Lowest level of a polyomino of 17 squares with repulsive and attractive walls

· · · A · ·
· B C D · ·
· E F G H I
· J K L · ·
M N O P · ·
· Q · · · ·

In the union of these 17 unit squares, a particle has the energy ∫|∇ψ|² + ∮αψ², so that ∂ψ/∂n + αψ = 0 on the boundary. Here α = −0.5 along the top of M and the bottom of OP; and α = 5 on every other wall. Bound the lowest eigenvalue λ, in the continuum, and decide its sign. Then bound the probabilities of some well-occupied squares.

Bounds, including those on probabilities, are rounded outwards (lower ones down, upper ones up). Gaps and the probabilities' ranges come from the printed numbers.

A constant ψ gives λ ≤ (5×21 − 0.5×3)/17 = 207/34. Along a straight run of squares, the energy per unit probability is at least the lowest level of an interval with the same length and end coefficients.

direction | runs | length | α at the ends | level ≥
along x | A, Q | 1 | 5, 5 | 5.218
along x | BCD, JKL | 3 | 5, 5 | 0.856
along x | EFGHI | 5 | 5, 5 | 0.338
along x | MNOP | 4 | 5, 5 | 0.510
along y | ADGLP | 5 | −0.5, 5 | −0.245
along y | BEJNQ | 5 | 5, 5 | 0.338
along y | CFKO | 4 | −0.5, 5 | −0.234
along y | H, I | 1 | 5, 5 | 5.218
along y | M | 1 | −0.5, 5 | 0.774

No square's two runs are cheaper than G's, so slicing gives λ ≥ 0.093.

From above, try a piecewise bilinear ψ with these corner values:

 ·  ·  ·  0  0  ·  ·
 ·  0  1  1  0  ·  ·
 ·  1  6  6  2  0  0
 ·  2 10 10  2  0  0
 1  4 12 13  3  ·  ·
 0  2  6 19  4  ·  ·
 ·  0 −1  ·  ·  ·  ·

Summed over A to Q, ∫|∇ψ|² = (4 + 124 + 150 + 120 + 300 + 96 + 256 + 24 + 0 + 408 + 40 + 514 + 52 + 328 + 438 + 1036 + 160)/6 = 675 and ∫ψ² = (4 + 202 + 516 + 240 + 960 + 2352 + 1024 + 48 + 0 + 1968 + 4576 + 2020 + 136 + 1456 + 5808 + 3934 + 184)/36 = 2119/3. The integral of ψ² is 985/3 where α = −0.5 and 50 where α = 5. So λ ≤ 4565/4238 ≤ 1.078.

Hersch's method gives each shared edge its own number p, and adds p∫ψ² over that edge to the energy on one side and −p∫ψ² on the other, which changes nothing in total. Each square then separates into intervals with these Robin coefficients at their ends (α at walls), and λ is at least the lowest square's level. The table gives each interval's two coefficients and its ground state, with rounded constants and coordinates measured within the square, and adds up the exact levels, each rounded down.

square | x ends: ground state | y ends: ground state | level ≥
A | (5, 5): sin(2.28x + 0.43) | (−2.13, 5): sinh(2.10(1−y) + 0.45) | 5.218 − 4.429 = 0.789
B | (5, −0.49): sin(0.892x + 0.18) | (−0.84, 5): sinh(0.130(1−y) + 0.026) | 0.795 − 0.017 = 0.778
C | (0.49, 0.25): cos(0.828x − 0.53) | (−0.8, 5): sin(0.288(1−y) + 0.058) | 0.685 + 0.083 = 0.768
D | (−0.25, 5): sin(1.13(1−x) + 0.22) | (−0.9, 2.13): sinh(0.701(1−y) + 0.34) | 1.278 − 0.492 = 0.786
E | (5, −0.49): sin(0.892x + 0.18) | (−0.47, 0.84): sinh(0.149(1−y) + 0.18) | 0.795 − 0.023 = 0.772
F | (0.49, 0.4): cos(0.909x − 0.49) | (−0.48, 0.8): sinh(0.241(1−y) + 0.31) | 0.826 − 0.058 = 0.768
G | (−0.4, 2.11): sin(0.738(1−x) + 0.34) | (−0.33, 0.9): sin(0.478(1−y) + 0.49) | 0.544 + 0.228 = 0.772
H | (−2.11, 2.13): sinh(2.11(1−x) + 2.7) | (5, 5): sin(2.28y + 0.43) | −4.451 + 5.218 = 0.767
I | (−2.13, 5): sinh(2.10(1−x) + 0.45) | (5, 5): sin(2.28y + 0.43) | −4.429 + 5.218 = 0.789
J | (5, −0.41): sin(0.981x + 0.19) | (−0.45, 0.47): sinh(0.436(1−y) + 1.6) | 0.962 − 0.191 = 0.771
K | (0.41, 0.38): cos(0.860x − 0.44) | (−0.3, 0.48): sin(0.184(1−y) + 0.37) | 0.740 + 0.033 = 0.773
L | (−0.38, 5): sin(1.01(1−x) + 0.20) | (−0.43, 0.33): cosh(0.500(1−y) + 0.79) | 1.023 − 0.251 = 0.772
M | (5, −0.83): sin(0.0915x + 0.018) | (5, −0.5): sin(0.880y + 0.17) | 0.008 + 0.774 = 0.782
N | (0.83, −0.98): cosh(1.01x + 1.2) | (2.13, 0.45): sin(1.34y + 0.56) | −1.011 + 1.784 = 0.773
O | (0.98, 0.36): cos(1.07x − 0.74) | (−0.5, 0.3): cosh(0.612(1−y) + 0.54) | 1.140 − 0.375 = 0.765
P | (−0.36, 5): sin(1.03(1−x) + 0.20) | (−0.5, 0.43): cosh(0.540(1−y) + 1.1) | 1.064 − 0.292 = 0.772
Q | (5, 5): sin(2.28x + 0.43) | (5, −2.13): sinh(2.10y + 0.45) | 5.218 − 4.429 = 0.789

Hence λ ≥ 0.765, set by O. Subdividing tightens this. Each row below uses the optimal p on its grid for the lower bound, and Rayleigh–Ritz with piecewise biquadratic functions for the upper one. The best trial state's kinetic energy is 0.950. Graded parts grow as 1:3:5:… from both ends.

parts per side | numbers p | functions | lower | upper | gap/kinetic energy | time
1 | 22 | 93 | 0.770 | 0.873 | 11% | 10 ms
2 equal | 112 | 321 | 0.797 | 0.853 | 5.9% | 20 ms
4 graded | 496 | 1185 | 0.825 | 0.842 | 1.8% | 60 ms
8 graded | 2080 | 4545 | 0.8349 | 0.8391 | 0.44% | 0.2 s
16 graded | 8512 | 17793 | 0.8376 | 0.8388 | 0.13% | 1.0 s

The attraction is too weak to pull λ below zero, which slicing is the first to prove.

Add a potential ±v where the ground state has probability P. As a trial state it gives λ(±v) ≤ λ ± vP, so with λ ≤ 0.8388, Hersch's lower bounds on λ(+v) and λ(−v) confine P.

place | v | λ(+v) ≥ | λ(−v) ≥ | proved range of P | best trial state
O | 0.2 | 0.8931 | 0.7760 | 27.1% to 31.4% | 29.2%
P | 0.2 | 0.8678 | 0.8029 | 14.5% to 18.0% | 16.2%
K | 0.2 | 0.8683 | 0.8041 | 14.7% to 17.4% | 16.1%
N | 0.5 | 0.8715 | 0.7958 | 6.5% to 8.6% | 7.5%